Mean-field theory and entanglement in the transverse-field Ising model on a tree of five sites

Each site has a spin ½ with Pauli matrices X, Y, Z, and a string is a product of these. Is the lowest energy of a product of single-site states also a lower bound on the lowest eigenvalue E₀?
  (a) H = −3Z₁Z₂ − 3Z₂Z₃ − 3Z₂Z₄ − 3Z₄Z₅ − 5X₁ − 5X₂ − 5X₃ − 5X₄ − 5X₅
  (b) H = −2Z₁Z₂ − 2Z₂Z₃ − 4Z₂Z₄ − 2Z₄Z₅ − 5X₁ − 2X₂ − 5X₃ − 2X₄ − 2X₅

Bounds are rounded outwards (lower ones down, upper ones up). Percentages come from the rounded numbers as printed.

(a) Such a product, with Bloch vectors (xᵢ, yᵢ, zᵢ), has the energy E = −3z₁z₂ − 3z₂z₃ − 3z₂z₄ − 3z₄z₅ − 5x₁ − 5x₂ − 5x₃ − 5x₄ − 5x₅. Each vector has length at most 1, so with one Lagrange multiplier for each site,
  L = 6(x₁² + z₁²) + 6(x₂² + z₂²) + 6(x₃² + z₃²) + 6(x₄² + z₄²) + 6(x₅² + z₅²) ≤ 30,
and completing the squares gives
  2E + L + 125/6 = (3/2)(2z₁ − z₂)² + (3/2)(−z₂ + 2z₃)² + 3(z₂ − z₄)² + 3(z₄ − z₅)² + 3z₅² + (1/6)(6x₁ − 5)² + (1/6)(6x₂ − 5)² + (1/6)(6x₃ − 5)² + (1/6)(6x₄ − 5)² + (1/6)(6x₅ − 5)².
So every product of single-site states, and every mixture of them, has E ≥ −(30 + 125/6)/2 = −305/12 ≥ −25.4167.

Now allow entanglement, and start from the state with X₁ = X₂ = X₃ = X₄ = X₅ = 1. With c = cos θ and s = sin θ, U = exp(iθG/2) has U†PU = cP + i·sPG if P anticommutes with G. Apply U in turn for
  G = Y₁Z₂, c₁ = 24/25, s₁ = 7/25
  G = Z₂Y₄, c₂ = 24/25, s₂ = 7/25
  G = Z₂Y₃, c₃ = 24/25, s₃ = 7/25
  G = Z₄Y₅, c₄ = 24/25, s₄ = 7/25
Only products of the fixed strings have nonzero means in the starting state, so ⟨Z₁Z₂⟩ = s₁ = 7/25, ⟨Z₂Z₃⟩ = s₃ = 7/25, ⟨Z₂Z₄⟩ = s₂ = 7/25, ⟨Z₄Z₅⟩ = s₄ = 7/25, ⟨X₁⟩ = c₁ = 24/25, ⟨X₂⟩ = c₁c₂c₃ = 13824/15625, ⟨X₃⟩ = c₃ = 24/25, ⟨X₄⟩ = c₂c₄ = 576/625, ⟨X₅⟩ = c₄ = 24/25. This gives ⟨H⟩ = −3·(7/25) − 3·(7/25) − 3·(7/25) − 3·(7/25) − 5·(24/25) − 5·(13824/15625) − 5·(24/25) − 5·(576/625) − 5·(24/25) ≤ −26.7916. That is 5.4% deeper than the bound on products. So mean-field theory gives no lower bound, and every ground state is entangled.

On any set of mutually anticommuting strings P, Σ⟨P⟩² ≤ 1, because the operator Σ⟨P⟩P has the mean Σ⟨P⟩² and squares to that same number. These inequalities can be added with weights. The weighted sets
  4 × {Z₁Z₂, X₁}
  1 × {Z₁Z₂, X₂}
  1 × {Z₂Z₃, X₂}
  4 × {Z₂Z₃, X₃}
  2 × {Z₂Z₄, X₂}
  3 × {Z₂Z₄, X₄}
  1 × {Z₄Z₅, X₄}
  4 × {Z₄Z₅, X₅}
add up to 5⟨Z₁Z₂⟩² + 5⟨Z₂Z₃⟩² + 5⟨Z₂Z₄⟩² + 5⟨Z₄Z₅⟩² + 4⟨X₁⟩² + 4⟨X₂⟩² + 4⟨X₃⟩² + 4⟨X₄⟩² + 4⟨X₅⟩² ≤ 20. By Cauchy–Schwarz, with each squared coupling divided by its coefficient in that sum,
  ⟨H⟩² ≤ 20·(9/5 + 9/5 + 9/5 + 9/5 + 25/4 + 25/4 + 25/4 + 25/4 + 25/4) = 769,
so all states have ⟨H⟩ ≥ −√769 ≥ −27.7309.

Hence −27.7309 ≤ E₀ ≤ −26.7916, a gap of 3.5% of the trial energy's depth below the spectrum's mean (at 0). Numerically (uncertified) E₀ ≈ −26.8382, so the lower bound has 95% of the slack.

(b) Here E = −2z₁z₂ − 2z₂z₃ − 4z₂z₄ − 2z₄z₅ − 5x₁ − 2x₂ − 5x₃ − 2x₄ − 2x₅. With
  L = (11/2)(x₁² + z₁²) + (11/2)(x₂² + z₂²) + (11/2)(x₃² + z₃²) + (11/2)(x₄² + z₄²) + 3(x₅² + z₅²) ≤ 25,
we have
  2E + L + 392/33 = (1/3)(3x₅ − 2)² + (1/3)(−2z₄ + 3z₅)² + (1/22)(11x₁ − 10)² + (1/22)(11x₂ − 4)² + (1/22)(11x₃ − 10)² + (1/22)(11x₄ − 4)² + (1/22)(11z₁ − 4z₂)² + (1/22)(−4z₂ + 11z₃)² + (1/150)(−24z₂ + 25z₄)² + (113/550)z₂².
So every product of single-site states has E ≥ −(25 + 392/33)/2 = −1217/66 ≥ −18.4394.

Now allow entanglement, and start from the state with X₁ = X₂ = X₃ = X₄ = X₅ = 1. Apply U in turn for
  G = Z₂Y₄, c₁ = 21/29, s₁ = 20/29
  G = Z₄Y₅, c₂ = 15/17, s₂ = 8/17
  G = Z₂Y₃, c₃ = 24/25, s₃ = 7/25
  G = Y₁Z₂, c₄ = 24/25, s₄ = 7/25
Then ⟨Z₁Z₂⟩ = s₄ = 7/25, ⟨Z₂Z₃⟩ = s₃ = 7/25, ⟨Z₂Z₄⟩ = s₁ = 20/29, ⟨Z₄Z₅⟩ = s₂ = 8/17, ⟨X₁⟩ = c₄ = 24/25, ⟨X₂⟩ = c₁c₃c₄ = 12096/18125, ⟨X₃⟩ = c₃ = 24/25, ⟨X₄⟩ = c₁c₂ = 315/493, ⟨X₅⟩ = c₂ = 15/17. This gives ⟨H⟩ = −2·(7/25) − 2·(7/25) − 4·(20/29) − 2·(8/17) − 5·(24/25) − 2·(12096/18125) − 5·(24/25) − 2·(315/493) − 2·(15/17) ≤ −18.7971. That is 1.9% deeper than the bound on products, so the ground state is entangled.

The weighted sets
  2 × {Z₁Z₂, X₁}
  2 × {Z₂Z₃, X₃}
  1 × {Z₂Z₄, X₂}
  1 × {Z₂Z₄, X₄}
  1 × {Z₄Z₅, X₅}
add up to 2⟨Z₁Z₂⟩² + 2⟨Z₂Z₃⟩² + 2⟨Z₂Z₄⟩² + ⟨Z₄Z₅⟩² + 2⟨X₁⟩² + ⟨X₂⟩² + 2⟨X₃⟩² + ⟨X₄⟩² + ⟨X₅⟩² ≤ 7. By Cauchy–Schwarz,
  ⟨H⟩² ≤ 7·(4/2 + 4/2 + 16/2 + 4 + 25/2 + 4 + 25/2 + 4 + 4) = 371,
so all states have ⟨H⟩ ≥ −√371 ≥ −19.2614.

Hence −19.2614 ≤ E₀ ≤ −18.7971, a gap of 2.5% of the trial energy's depth below the spectrum's mean (at 0). Numerically E₀ ≈ −18.8917, so the lower bound has 80% of the slack.